Order of two Bloch levels at k = (0, 0, 1) in a body-centred tetragonal lattice with space group I4₁/acd

A particle in the infinite continuum has H = −∇² + V, with

V = 2.5 C₁
C₁ = sin 2x cos y sin z + sin x sin 2y cos z

The coordinates are the phases bᵢ·r of the conventional cell's reciprocal basis, so ∇² = ∂x² + ∂y² + 0.25∂z², with energies in units of ħ²b₁²/2m. Reciprocal vectors G = (h, j, l) have integer entries with h + j + l even, and |G|² = h² + j² + 0.25l².

At Bloch vector k = (0, 0, 1), sector A is even under (x, y, z) → (−x + π, y, −z), and odd under (−x, y, z + π) and (x + π, −y, z). Sector B is odd under (x + π, −y, z) and (y + 3π/2, x + π/2, −z + π/2). Bound their lowest levels, E_A and E_B, and Δ = E_B − E_A.

Bounds are rounded outwards (lower ones down, upper ones up). Percentages, and bounds on Δ for this V, come from the printed numbers.

Term by term V ≥ −(2.5×2) = −5, and subdividing the cell proves V ≥ v = −2.73.

Sector A has symmetrized waves of kinetic energy 1, 2, 2.25, …, of which 14 are needed.

function | kinetic energy t | mean square
f₁ = sin x | 1 | 1/2
f₂ = sin x cos 2z | 2 | 1/4
f₃ = cos x cos y sin z | 2.25 | 1/8
f₄ = sin 2y cos z | 4.25 | 1/4
f₅ = sin x cos 2y | 5 | 1/4
f₆ = sin 2x sin y sin 2z | 6 | 1/8
f₇ = sin x cos 2y cos 2z | 6 | 1/8
f₈ = cos 2x sin 2y cos z | 8.25 | 1/8
f₉ = sin 3x | 9 | 1/2
f₁₀ = sin 3x cos 2z | 10 | 1/4
f₁₁ = cos 3x cos y sin z | 10.25 | 1/8
f₁₂ = sin 3x cos 2y | 13 | 1/4
f₁₃ = sin 3x cos 2y cos 2z | 14 | 1/8
f₁₄ = sin 2x sin 3y sin 2z | 14 | 1/8

C₁f₁ = (1/2) f₃ + (1/2) f₄ − (1/2) f₈ − (1/2) f₁₁
Vf₁ = 1.25 f₃ + 1.25 f₄ − 1.25 f₈ − 1.25 f₁₁
C₁f₃ = (1/8) f₁ − (1/8) f₂ + (1/8) f₅ + (1/8) f₆ − (1/8) f₇ + (1/8) f₉ − (1/8) f₁₀ + (1/8) f₁₂ − (1/8) f₁₃ + (1/8) f₁₄
Vf₃ = 0.3125 f₁ − 0.3125 f₂ + 0.3125 f₅ + 0.3125 f₆ − 0.3125 f₇ + 0.3125 f₉ − 0.3125 f₁₀ + 0.3125 f₁₂ − 0.3125 f₁₃ + 0.3125 f₁₄

So f₁ has energy θ = 1, and squared couplings (after normalization) w₃ = 1.25²/4 = 0.390625, w₄ = 1.25²/2 = 0.78125, w₈ = 1.25²/4 = 0.390625 and w₁₁ = 1.25²/4 = 0.390625. Orthogonal to f₁ and f₃, H ≥ t + v ≥ 2 − 2.73 = −0.73. So E = −0.81 is a lower bound if the Schur complement of H − E on f₁ and f₃ is nonnegative. Each other function lowers that by at most the product of its couplings over t + v − E, which leaves 1/2 × [[a, b], [b, c]], with
a = 1.81 − 0.78125/2.33 − 0.390625/6.33 − 0.390625/8.33 ≥ 1.366
c = 0.765 − (25/512)/0.08 − (25/512)/3.08 − (25/512)/4.08 − (25/256)/7.08 − (25/512)/8.08 − (25/512)/11.08 − (25/512)/12.08 ≥ 0.098
b = 0.3125
As a > 0 and ac ≥ b², E_A ≥ −0.81. From above, f₁ + u f₃ has energy (1 + 0.625 u + 0.5625 u²)/(1 + 0.25 u²), and u = −0.83 gives E_A ≤ 0.75.

Sector B starts at t = 1, 2, 2, …, of which 15 are needed.

function | t | mean square
g₁ = cos x − sin y | 1 | 1
g₂ = cos x cos 2z + sin y cos 2z | 2 | 1/2
g₃ = cos x sin 2z − sin y sin 2z | 2 | 1/2
g₄ = sin x cos y cos z − sin x cos y sin z | 2.25 | 1/4
g₅ = cos 2x sin y + cos x cos 2y | 5 | 1/2
g₆ = cos 2x sin y sin 2z + cos x cos 2y sin 2z | 6 | 1/4
g₇ = cos 2x sin y cos 2z − cos x cos 2y cos 2z | 6 | 1/4
g₈ = sin 2x sin 2y cos z − sin 2x sin 2y sin z | 8.25 | 1/4
g₉ = cos 3x + sin 3y | 9 | 1
g₁₀ = cos 3x cos 2z − sin 3y cos 2z | 10 | 1/2
g₁₁ = cos 3x sin 2z + sin 3y sin 2z | 10 | 1/2
g₁₂ = sin 3x cos y sin z + sin x cos 3y cos z | 10.25 | 1/4
g₁₃ = cos 3x cos 2y − cos 2x sin 3y | 13 | 1/2
g₁₄ = cos 3x cos 2y cos 2z + cos 2x sin 3y cos 2z | 14 | 1/4
g₁₅ = cos 3x cos 2y sin 2z − cos 2x sin 3y sin 2z | 14 | 1/4

C₁g₁ = −(1/2) g₄ + (1/2) g₈ + (1/2) g₁₂
Vg₁ = −1.25 g₄ + 1.25 g₈ + 1.25 g₁₂
C₁g₄ = −(1/8) g₁ + (1/8) g₂ + (1/8) g₃ − (1/8) g₅ + (1/8) g₆ − (1/8) g₇ + (1/8) g₉ − (1/8) g₁₀ − (1/8) g₁₁ + (1/8) g₁₃ − (1/8) g₁₄ − (1/8) g₁₅
Vg₄ = −0.3125 g₁ + 0.3125 g₂ + 0.3125 g₃ − 0.3125 g₅ + 0.3125 g₆ − 0.3125 g₇ + 0.3125 g₉ − 0.3125 g₁₀ − 0.3125 g₁₁ + 0.3125 g₁₃ − 0.3125 g₁₄ − 0.3125 g₁₅

Here θ = 1, and w₄ = 1.25²/4 = 0.390625, w₈ = 1.25²/4 = 0.390625 and w₁₂ = 1.25²/4 = 0.390625. Keeping g₁ and g₄, with E = −0.88 below 2 − 2.73:
a = 1.88 − 0.390625/6.4 − 0.390625/8.4 ≥ 1.772
c = 0.7825 − (25/256)/0.15 − (25/512)/3.15 − (25/512)/4.15 − (25/256)/7.15 − (25/256)/8.15 − (25/512)/11.15 − (25/512)/12.15 ≥ 0.07
b = −0.3125
As a > 0 and ac ≥ b², E_B ≥ −0.88. From above, g₁ + u g₄ has energy (1 − 0.625 u + 0.5625 u²)/(1 + 0.25 u²), and u = 0.83 gives E_B ≤ 0.75.

So far −1.63 ≤ Δ ≤ 1.56, which leaves the order open. Now let P project on a sector's n functions of least kinetic energy, listed above or not. Ritz's upper bound ignores the rest. Schur's lower bound keeps the couplings to them, but lowers V to −2.73 among them. Aronszajn's lowers W = V + 2.73 ≥ 0 to WP(PWP)⁻¹PW, and also bounds the second level, which Temple's inequality needs.

sector | n | Ritz (upper) | Schur | Aronszajn | Temple | (upper − best lower)/splitting | time
A | 1 | 1.00 | −0.78 | −0.74 | no bound | 1499% | 5 ms
A | 3 | 0.72 | 0.07 | 0.22 | −4.12 | 431% | 4 ms
A | 7 | 0.56 | 0.40 | 0.41 | −0.68 | 129% | 5 ms
A | 17 | 0.494 | 0.430 | 0.435 | −0.074 | 51% | 6 ms
A | 39 | 0.4481 | 0.4465 | 0.4465 | 0.4199 | 1.4% | 8 ms
A | 89 | 0.446736 | 0.446719 | 0.446719 | 0.446147 | 0.015% | 21 ms
A | 201 | 0.44672054 | 0.44672049 | 0.44672048 | 0.44671789 | 4.3×10⁻⁵% | 79 ms
B | 1 | 1.00 | −0.74 | −0.74 | no bound | 1499% | 5 ms
B | 3 | 1.00 | −0.85 | −0.60 | −16.68 | 1378% | 5 ms
B | 8 | 0.69 | 0.51 | 0.52 | −0.51 | 146% | 5 ms
B | 19 | 0.613 | 0.543 | 0.548 | 0.077 | 56% | 6 ms
B | 44 | 0.56344 | 0.56273 | 0.56275 | 0.54886 | 0.59% | 11 ms
B | 100 | 0.5628122 | 0.5628061 | 0.5628062 | 0.5626149 | 0.0052% | 27 ms
B | 222 | 0.56280660 | 0.56280657 | 0.56280657 | 0.56280574 | 2.6×10⁻⁵% | 0.1 s

Hence 0.11608603 ≤ Δ ≤ 0.11608611, and A is lower. Among all the levels at this k (uncertified), E_A is shared by bands 3 and 4 and E_B is shared by bands 5 and 6.

First-order perturbation theory gives Δ = 0, missing the splitting. Second order gives 1 − 0.390625/1.25 − 0.78125/3.25 − 0.390625/7.25 − 0.390625/9.25 ≈ 0.3510 for A, which is provably too low, by about 82% of |Δ|. For B it gives 1 − 0.390625/1.25 − 0.390625/7.25 − 0.390625/9.25 ≈ 0.5914, which is provably too high, by about 25% of |Δ|.

With λV in place of V, the two unrounded second-order sums predict Δ ≈ 0.2404 λ².

λ | predicted | certified Δ
−1 | 0.240 | [0.116, 0.117]
0.25 | 0.0150 | [0.0142, 0.0143]
0.5 | 0.0601 | [0.0487, 0.0488]
1 | 0.240 | [0.116, 0.117]
2 | 0.962 | [0.160, 0.161]
4 | 3.85 | [0.181, 0.182]